Ground state of a quantum graph with two independent loops and seven Dirichlet ends

The wires are AB, AC, AD, CH, DE, DF, FG, FH, GI, IJ, JK, JL, KM, LM, CO, GO, HO, IO, KO, LO, MO of length 1. On each, the Hamiltonian is −d²/dx². At an end marked O, ψ = 0. At the vertices A to M, ψ is continuous and its outgoing slopes add up to zero. Bound the lowest level λ₁.

Bounds are rounded outwards (lower ones down, upper ones up), and the tabulated energies are rounded up. Gaps come from the printed bounds.

The total length is 21, and cutting AB or DE would isolate a part from O, so rearrangement onto an interval with one free end gives λ₁ ≥ π²/1764 ≥ 0.00559.

The torsion function w solves −w″ = 1. Its vertex values, named after the vertices, obey Σ(own − neighbour's)/ℓ = Σℓ/2, summed over a vertex's wires, of lengths ℓ:

6A − 2B − 2C − 2D = 3
−2A + 2B = 1
−2A + 6C − 2H = 3
−2A + 6D − 2E − 2F = 3
−2D + 2E = 1
−2D + 6F − 2G − 2H = 3
−2F + 6G − 2I = 3
−2C − 2F + 6H = 3
−2G + 6I − 2J = 3
−2I + 6J − 2K − 2L = 3
−2J + 6K − 2M = 3
−2J + 6L − 2M = 3
−2K − 2L + 6M = 3

So (A, B, C, D, E, F, G, H, I, J, K, L, M) = (270, 293, 162, 286, 309, 210, 128, 147, 105, 118, 90, 90, 83)/46.

wire | ℓ | w, with x from the first end | maximum | ∫w | ∫w²
AB | 1 | 135/23 + x − x²/2 | 293/46 at B | 6.203 | 38.498
AC | 1 | 135/23 − 85x/46 − x²/2 | 135/23 at A | 4.779 | 23.299
AD | 1 | 135/23 + 39x/46 − x²/2 | 6.229 at x = 39/46 | 6.127 | 37.549
CH | 1 | 81/23 + 4x/23 − x²/2 | 3.537 at x = 4/23 | 3.442 | 11.858
DE | 1 | 143/23 + x − x²/2 | 309/46 at E | 6.551 | 42.934
DF | 1 | 143/23 − 53x/46 − x²/2 | 143/23 at D | 5.475 | 30.201
FG | 1 | 105/23 − 59x/46 − x²/2 | 105/23 at F | 3.757 | 14.383
FH | 1 | 105/23 − 20x/23 − x²/2 | 105/23 at F | 3.964 | 15.869
GI | 1 | 64/23 − x²/2 | 64/23 at G | 2.616 | 6.865
IJ | 1 | 105/46 + 18x/23 − x²/2 | 2.589 at x = 18/23 | 2.507 | 6.294
JK | 1 | 59/23 − 5x/46 − x²/2 | 59/23 at J | 2.344 | 5.528
JL | 1 | 59/23 − 5x/46 − x²/2 | 59/23 at J | 2.344 | 5.528
KM | 1 | 45/23 + 8x/23 − x²/2 | 2.017 at x = 8/23 | 1.964 | 3.860
LM | 1 | 45/23 + 8x/23 − x²/2 | 2.017 at x = 8/23 | 1.964 | 3.860
CO | 1 | 81/23 − 139x/46 − x²/2 | 81/23 at C | 1.844 | 4.436
GO | 1 | 64/23 − 105x/46 − x²/2 | 64/23 at G | 1.475 | 2.821
HO | 1 | 147/46 − 62x/23 − x²/2 | 147/46 at H | 1.681 | 3.679
IO | 1 | 105/46 − 41x/23 − x²/2 | 105/46 at I | 1.225 | 1.935
KO | 1 | 45/23 − 67x/46 − x²/2 | 45/23 at K | 1.062 | 1.447
LO | 1 | 45/23 − 67x/46 − x²/2 | 45/23 at L | 1.062 | 1.447
MO | 1 | 83/46 − 30x/23 − x²/2 | 83/46 at M | 0.986 | 1.244

For a positive function, the least value of −w″/w is a lower bound (Barta), so λ₁ ≥ 1/max w ≥ 0.1488. As a trial state, w gives λ₁ ≤ ∫w/∫w² ≈ 63.37/263.5, at most 0.2405.

Grounding one more vertex (ψ = 0 there) gives a lowest level of at most λ₂. The new torsion function peaks at 2.729 for A, 4.440 for B, 183/40 for C, 2.353 for D, 4.019 for E, 23/6 for F, 11/2 for G, 4.889 for H, 82/13 for I, 6.540 for J, 6.649 for K, 6.649 for L and 6.675 for M. With D grounded it has A = 2603/1436, B = 3321/1436, C = 1167/718, E = 1/2, F = 2247/1436, G = 1171/718, H = 2245/1436, I = 2625/1436, J = 3379/1436, K = 2679/1436, L = 2679/1436, M = 626/359 and peaks on JK and on JL, so Barta gives λ₂ ≥ 0.424.

With more digits, the energy of w is 63.3696/263.536 ≈ 0.240459, and its variance is 21/263.536 − 0.240459² ≈ 0.021865. Temple's bound is 0.240459 − 0.021865/(0.424 − 0.240459), so λ₁ ≥ 0.1213, no better than Barta's 0.1488. Each further step solves −v″ = w and replaces w by v. The table gives its energy and variance, and Temple's bound both with λ₂ ≥ 0.424 and with λ₂ ≥ 0.568, which an exact count of levels proves.

step | upper | variance | lower, with 0.424 | with 0.568 | smaller gap/upper | time so far
1 | 0.2405 | 0.02187 | 0.1213 | 0.1737 | 28% | <1 ms
2 | 0.20959 | 0.00172 | 0.2015 | 0.2047 | 2.3% | 4 ms
3 | 0.20555 | 0.00022 | 0.20454 | 0.20494 | 0.30% | 7 ms
4 | 0.2050236 | 2.84×10⁻⁵ | 0.204893 | 0.204945 | 0.038% | 10 ms